A one-dimensional cluster ABC with contact forces

The real line holds one particle A of mass 1, one particle B of mass 1 and one particle C of mass 1. H = Σpᵢ²/2mᵢ + Σgᵢⱼδ(xᵢ − xⱼ) over three pairs (ħ = 1), where g(AB) = −2, g(AC) = 1 and g(BC) = −3. Is ABC stable, and where is the bottom E of its spectrum?

Decimal bounds, including those on the margin of stability, are rounded outwards (lower ones down, upper ones up). Percentages come from the printed bounds.

A pair of reduced mass μ has the cusp exp(−κ|x|), with κ = −μg: κ(AB) = 2 × 1/2 = 1, κ(AC) = −1 × 1/2 = −1/2 and κ(BC) = 3 × 1/2 = 3/2. So AB is bound at −½ × 1 × 2 = −1 and BC is bound at −½ × 3/2 × 3 = −9/4.

Hall–Post: the internal kinetic energy is the sum of the pairs' relative ones with weights (mᵢ + mⱼ)/3, and each weight divides that pair's energy. Dropping the AC repulsion leaves E ≥ −1/(2/3) − (9/4)/(2/3) = −39/8 = −4.8750.

Barta: E is at least the least Hψ/ψ of any positive ψ. The product ψ of the three cusps cancels every δ, and decays in each gap at the rate a = Σκ of the pairs spanning it. With vᵢ = −∂ᵢ ln ψ/mᵢ, the three orderings up to reflection have
ordering | a | v | Hψ/ψ = −Σ½mv² | probability
ABC | 1/2, 1 | −1/2, −1/2, 1 | −1/8 − 1/8 − 1/2 = −3/4 | 5/8
ACB | 1/2, 5/2 | −1/2, −2, 5/2 | −1/8 − 2 − 25/8 = −21/4 | 1/4
BAC | 5/2, 1 | −5/2, 3/2, 1 | −25/8 − 9/8 − 1/2 = −19/4 | 1/8
The least value, in ACB, proves E ≥ −21/4 = −5.2500. The probabilities go as 1/Πa, and averaging gives E ≤ −19/8 = −2.3750.

The v need not be a gradient. Squaring ∂ᵢ + mᵢvᵢ proves E ≥ −max Σ½mv² whenever the separation speeds of two neighbours, before and after their exchange, add up to at least −2g: 4 for AB, −2 for AC and 6 for BC. The optimum rounds to this, with v reversed and negated in mirror images.
ordering | v | Σ½mv²
ABC | −1.32, −0.64, 1.96 | 2.9968
ACB | −0.36, −1.52, 1.88 | 2.9872
BAC | −1.93, 1.39, 0.55 | 2.97975
In ACB, for instance, AC has −1.16 − 0.84 = −2 with CAB and CB has 3.4 + 2.6 = 6 with ABC. Hence E ≥ −2.9968.

For an upper bound, let the rate in a gap depend freely on the two groups that it separates: a = 0.8 for A–BC, 2.2 for B–AC and 1.5 for C–AB.
ordering | probability | v | Σ½mv² | contacts Σga
ABC | 0.4889 | −0.8, −0.7, 1.5 | 1.690 | −1.6 − 4.5 = −6.1
ACB | 0.3333 | −0.8, −1.4, 2.2 | 3.720 | 0.8 − 6.6 = −5.8
BAC | 0.1778 | −2.2, 0.7, 1.5 | 3.790 | −4.4 + 1.5 = −2.9
The unrounded entries give E ≤ −2.6911, and sums of 3, 8 and 24 such functions give −2.7343, −2.7726 and −2.7779 (0.69 s).

Against E ≤ −2.7779, relative gaps are 75% for Hall–Post, 89% for Barta and 7.6% for the unrounded v, whose bound is −2.9889 (9 ms). Dropping the AC repulsion lowers that to −3.453. Uncertified, the optimum's multipliers (and the trial state) give probability 0.367 (0.456) to ABC, 0.383 (0.348) to ACB and 0.250 (0.196) to BAC, while ⟨δ⟩ is 0.97 (0.84) for AB, 0.27 (0.46) for AC and 1.44 (1.44) for BC.

Thresholds are −9/4 for A + BC, −1 for C + AB and 0 for B + AC. So ABC is stable, by at least 0.5279 and at most 0.7389, against A + BC.